Three lower bounds compared for a linear rotor in an axial field

(a) A linear rotor has H = L² + V with V = −9 cos²θ + 4 cos⁴θ, in units of its rotational constant. E₀ is its lowest energy with L_z = 2. Bound E₀ by a solvable potential, by a factorization and by Temple's inequality.
(b) As in (a), with V = −9 cos²θ + 9 cos⁴θ.

Bounds are rounded outwards (lower ones down, upper ones up), and energy variances are rounded up. Gaps, percentages and ratios of misses come from the rounded numbers as printed.

(a) Writing ψ = f(θ) sin²θ e^(2iϕ) turns H into −∇² + V on f, where ∇²f = f″ + 5f′ cot θ, with weight sin⁵θ, and V gains the constant 6. With c = cos θ ∈ [−1, 1] and the constant 6 included, V = 4c⁴ − 9c² + 6.

Without V, level n is n(n + 5). Since
  V − 1 = 4c⁴ − 9c² + 5 = (1 − c²)(5 − 4c²) ≥ 0
min–max gives E₀ ≥ 1.

For real W(θ), integrating ‖f′ + Wf‖² by parts gives H = A†A + U, with A = d/dθ + W and U = V + div W − W², where div W = W′ + 5W cot θ. As A†A ≥ 0, E₀ ≥ inf U, and a number lies under U if the difference can be written with no negative term. With W = (bc³ + ac) sin θ, U = b²c⁸ + (2ab − b²)c⁶ + (a² − 2ab + 9b + 4)c⁴ + (−a² + 7a − 3b − 9)c² + 6 − a, and inf U is largest near a = 1.19 and b = −0.563. For W = (6c/5 − 14c³/25) sin θ,
  div W = −126c⁴/25 + 252c²/25 − 6/5 and W² = −196c⁸/625 + 1036c⁶/625 − 348c⁴/125 + 36c²/25
  U = 196c⁸/625 − 1036c⁶/625 + 218c⁴/125 − 9c²/25 + 24/5
  U − 2389/500 = (c² − 1/8)²[(1 − c²)(791/625 − 196c²/625) + 787/10000] + 3c²/4000 + 637/640000 ≥ 0
so E₀ ≥ 2389/500 = 4.778.

Let E₁ be the next level in this sector. Without V, level n is n(n + 5). Since
  V − 1 = 4c⁴ − 9c² + 5 = (1 − c²)(5 − 4c²) ≥ 0
min–max gives E₁ ≥ 6 + 1 = 7. If E₁ ≥ ρ, then (H − E₀)(H − ρ) ≥ 0, so a state of mean energy η < ρ and variance σ² gives Temple's bounds η − σ²/(ρ − η) ≤ E₀ ≤ η.

For f = 1 + 3c²/5, (H − 5)f = 12c⁶/5 − 7c⁴/5 − 1/5. Averaging over the normalized measure, ⟨cⁿ⁺²⟩/⟨cⁿ⟩ = (n + 1)/(n + 7) and odd moments vanish, so ⟨c²⟩ = 1/7, ⟨c⁴⟩ = 1/21, ⟨c⁶⟩ = 5/231, ⟨c⁸⟩ = 5/429, ⟨c¹⁰⟩ = 1/143 and ⟨c¹²⟩ = 1/221. Then
  ‖f‖² = ⟨9c⁴/25 + 6c²/5 + 1⟩ = 3/175 + 6/35 + 1 = 208/175
  (f, (H − 5)f) = ⟨36c⁸/25 + 39c⁶/25 − 7c⁴/5 − 3c²/25 − 1/5⟩ = 12/715 + 13/385 − 1/15 − 3/175 − 1/5 = −1592/6825
  ‖(H − 5)f‖² = ⟨144c¹²/25 − 168c¹⁰/25 + 49c⁸/25 − 24c⁶/25 + 14c⁴/25 + 1/25⟩ = 144/5525 − 168/3575 + 49/2145 − 8/385 + 2/75 + 1/25 = 20336/425425
so η = 5 + (−1592/6825)/(208/175) = 4871/1014 and σ² = (20336/425425)/(208/175) − (199/1014)² < 0.00171. Thus E₀ ≥ 4871/1014 − 0.00171/(7 − 4871/1014) > 4.80296.

So 4.80296 ≤ E₀ ≤ 4.80375, a gap of 0.0081% of the height above the bottom of the well (9.80). Numerically (uncertified) E₀ ≈ 4.803685. On the same scale the lower bounds 1.00000, 4.77800 and 4.80296 miss it by 39%, 0.26% and 0.0074%, and the upper by 0.00066%. Here Temple's inequality comes 0.025685/0.000725 ≈ 35 times closer than the factorization.

(b) With c = cos θ ∈ [−1, 1] and the constant 6 included, V = 9c⁴ − 9c² + 6.

Without V, level n is n(n + 5). Since
  V − 15/4 = 9c⁴ − 9c² + 9/4 = 9(c² − 1/2)² ≥ 0
min–max gives E₀ ≥ 15/4.

With W = (bc³ + ac) sin θ, U = b²c⁸ + (2ab − b²)c⁶ + (a² − 2ab + 9b + 9)c⁴ + (−a² + 7a − 3b − 9)c² + 6 − a, and inf U is largest near a = 0.888 and b = −1.04. For W = (89c/100 − 26c³/25) sin θ,
  div W = −234c⁴/25 + 187c²/20 − 89/100 and W² = −676c⁸/625 + 1833c⁶/625 − 26433c⁴/10000 + 7921c²/10000
  U = 676c⁸/625 − 1833c⁶/625 + 22833c⁴/10000 − 4421c²/10000 + 511/100
  U − 1271/250 = (c² − 1/8)²[(1 − c²)(988/625 − 676c²/625) + 1/50] + (79/80000 − 3c²/10000) ≥ 0
so E₀ ≥ 1271/250 = 5.084.

Without V, level n is n(n + 5). Since
  V − 15/4 = 9c⁴ − 9c² + 9/4 = 9(c² − 1/2)² ≥ 0
min–max gives E₁ ≥ 6 + 15/4 = 39/4.

For f = 1 + c²/3, (H − 5)f = 3c⁶ + 6c⁴ − 4c² + 1/3. Averaging over the normalized measure, ⟨cⁿ⁺²⟩/⟨cⁿ⟩ = (n + 1)/(n + 7) and odd moments vanish, so ⟨c²⟩ = 1/7, ⟨c⁴⟩ = 1/21, ⟨c⁶⟩ = 5/231, ⟨c⁸⟩ = 5/429, ⟨c¹⁰⟩ = 1/143 and ⟨c¹²⟩ = 1/221. Then
  ‖f‖² = ⟨c⁴/9 + 2c²/3 + 1⟩ = 1/189 + 2/21 + 1 = 208/189
  (f, (H − 5)f) = ⟨c⁸ + 5c⁶ + 14c⁴/3 − 35c²/9 + 1/3⟩ = 5/429 + 25/231 + 2/9 − 5/9 + 1/3 = 120/1001
  ‖(H − 5)f‖² = ⟨9c¹² + 36c¹⁰ + 12c⁸ − 46c⁶ + 20c⁴ − 8c²/3 + 1/9⟩ = 9/221 + 36/143 + 20/143 − 230/231 + 20/21 − 8/21 + 1/9 = 2608/21879
so η = 5 + (120/1001)/(208/189) = 18995/3718 and σ² = (2608/21879)/(208/189) − (405/3718)² < 0.0965. Thus E₀ ≥ 18995/3718 − 0.0965/(39/4 − 18995/3718) > 5.0881.

So 5.0881 ≤ E₀ ≤ 5.1090, a gap of 0.28% of the height above the bottom of the well (7.36). Numerically (uncertified) E₀ ≈ 5.10618. On the same scale the lower bounds 3.7500, 5.0840 and 5.0881 miss it by 18%, 0.30% and 0.25%, and the upper by 0.038%. Here Temple's inequality comes 0.02218/0.01808 ≈ 1.2 times closer than the factorization.